Two-sided bounds for a Dirac particle in a Woods–Saxon well

In the continuum in three dimensions (ħ = c = 1, unit mass), the radial Dirac equations are G′ + κG/r = (1 + E − V)F and F′ − κF/r = (1 − E + V)G, with V = −0.8/(1 + e^(r − 3)). Bound the lowest level above −1 for κ = −1 (1s1/2), κ = −2 (2p3/2) and κ = 1 (2p1/2). Errors are relative to the binding energy 1 − E.

Bounds are rounded outwards (lower ones down, upper ones up). Errors come from the printed numbers.

Eliminating F shows that Q = ∫[(G′ + κG/r)²/(1 + E − V) + (1 − E + V)G²] dr vanishes on an eigenfunction. Its denominator is positive for E > −1, as V ≤ 0. Completing the square with any guess y(r) for −F/G gives Q ≥ ∫(1 + y²)(L − E)G² dr, where L = V + (1 − y² + y′ − 2κy/r)/(1 + y²). So E ≥ inf L. Since Q falls as E rises, any G with Q < 0 at a trial energy under 1 puts a level below it (Talman's minimax). Averages are taken in G². From a simple start, and with coefficients from convex optimization, each step adds the term that does best and can be rounded and proved in interval arithmetic, with near ties going to the shorter formula. A few of the others, picked by rank, are compared with it, using unrounded and uncertified optima. The tables give L at a few radii, the lower bound's error, and the time to round and prove it. Errors are measured from the middle of a validated node count's interval.

Take κ = −1 (1s1/2).
1. With y = 0.3, L = V + (0.91 + 0.6/r)/1.09 ≥ 0.524, tightest at r ≈ 1.9.
2. Adding r e^(−0.1r) removes 74% of the error. That gain would be 96% as large with r/(25 + r²) and 29% with r/(0.04 + r²). The constant drops out. With y = 0.147r e^(−0.1r), y′ + 2y/r = 0.0147(30 − r)e^(−0.1r) and L ≥ 0.621, tightest at r ≈ 1.8 and 12.
A node count gives 0.655318 < E < 0.655319.
step | L(0.5) | L(1.2) | L(2.1) | L(3.3) | L(5) | error | time
1 | 1.196 | 0.607 | 0.528 | 0.661 | 0.850 | 38% | 20 ms
2 | 0.661 | 0.632 | 0.626 | 0.694 | 0.759 | 10% | 80 ms
G = r e^(−0.63r) has ⟨V⟩ ≈ −0.50518 and ⟨0.63²/(1.679 − V)⟩ ≈ 0.18338, whose sum is below −0.321, so E ≤ 0.679 (6.9%). G = r e^(−1.11√(r² + 9)) has ⟨V⟩ ≈ −0.5377147 and ⟨(1.11r/√(9 + r²))²/(1.65557 − V)⟩ ≈ 0.1932786, whose sum is below −0.34443, so E ≤ 0.65557 (0.073%). The Schrödinger equation gives about 0.66207, rest mass included, which these bounds exclude even without the node count.

Take κ = −2 (2p3/2).
1. With y = 0.3, L = V + (0.91 + 1.2/r)/1.09 ≥ 0.776, tightest at r ≈ 2.4.
2. Adding r/(25 + r²) removes 68% of the error. That gain would be 86% as large with r e^(−0.2r). The constant drops out. With y = 4r/(25 + r²), y′ + 4y/r = 4(125 + 3r²)/(25 + r²)² and L ≥ 0.845, tightest at r ≈ 2.8.
3. Adding r/(4 + r²) removes 47% of the error. That gain would be 78% as large with r/√(4 + r²). With y = 4.8r/(25 + r²) − 0.27r/(4 + r²), y′ + 4y/r = 4.8(125 + 3r²)/(25 + r²)² − 0.27(20 + 3r²)/(4 + r²)² and L ≥ 0.86, tightest at r ≈ 0 and 3.1.
A node count gives 0.877190 < E < 0.877191.
step | L(1) | L(2) | L(3) | L(4.5) | L(7) | error | time
1 | 1.231 | 0.800 | 0.802 | 0.934 | 0.978 | 82% | 20 ms
2 | 0.989 | 0.879 | 0.846 | 0.894 | 0.909 | 26% | 50 ms
3 | 0.911 | 0.890 | 0.861 | 0.882 | 0.877 | 14% | 0.1 s
G = r² e^(−0.74r) has ⟨V⟩ ≈ −0.360013 and ⟨0.74²/(1.886 − V)⟩ ≈ 0.245922, whose sum is below −0.114, so E ≤ 0.886 (7.2%). G = r² e^(−1.1√(r² + 9)) has ⟨V⟩ ≈ −0.3904433 and ⟨(1.1r/√(9 + r²))²/(1.878 − V)⟩ ≈ 0.2684358, whose sum is below −0.122, so E ≤ 0.878 (0.66%).

Take κ = 1 (2p1/2).
1. With y = −1.18/r + 0.3, y′ − 2y/r = 3.54/r² − 0.6/r and L ≥ 0.76, tightest at r ≈ 2.6.
2. Adding r/(25 + r²) removes 83% of the error. That gain would be 96% as large with r e^(−0.2r). With y = −0.97/r − 0.3 + 6.1r/(25 + r²), y′ − 2y/r = 2.91/r² + 0.6/r − 6.1(25 + 3r²)/(25 + r²)² and L ≥ 0.832, tightest at r ≈ 1.0 and 3.1.
3. Adding r/(4 + r²) removes 68% of the error. That gain would be 99.8% as large with r e^(−0.5r). With y = −1.13/r + 0.05 + 4.36r/(25 + r²) − 0.6r/(4 + r²), y′ − 2y/r = 3.39/r² − 0.1/r − 4.36(25 + 3r²)/(25 + r²)² + 0.6(4 + 3r²)/(4 + r²)² and L ≥ 0.8424, tightest at r ≈ 1.3 and 3.1.
A node count gives 0.847245 < E < 0.847246.
step | L(0.7) | L(1.7) | L(2.8) | L(4.2) | L(7) | error | time
1 | 1.138 | 0.857 | 0.765 | 0.872 | 0.938 | 57% | 70 ms
2 | 0.859 | 0.850 | 0.835 | 0.851 | 0.902 | 10% | 0.2 s
3 | 0.8758 | 0.8458 | 0.8435 | 0.8513 | 0.8444 | 3.2% | 0.3 s
G = r² e^(−0.76r) has ⟨V⟩ ≈ −0.37179 and ⟨(3/r − 0.76)²/(1.859 − V)⟩ ≈ 0.22983, whose sum is below −0.141, so E ≤ 0.859 (7.7%). G = r² e^(−1.12√(r² + 9)) has ⟨V⟩ ≈ −0.3963274 and ⟨(3/r − 1.12r/√(9 + r²))²/(1.84782 − V)⟩ ≈ 0.2441427, whose sum is below −0.15218, so E ≤ 0.84782 (0.38%).

Without the node counts, the best bounds above put E(−2) − E(−1) between 0.204 and 0.257, and E(1) − E(−2) between −0.036 and −0.012, which fixes the sign of this spin–orbit splitting.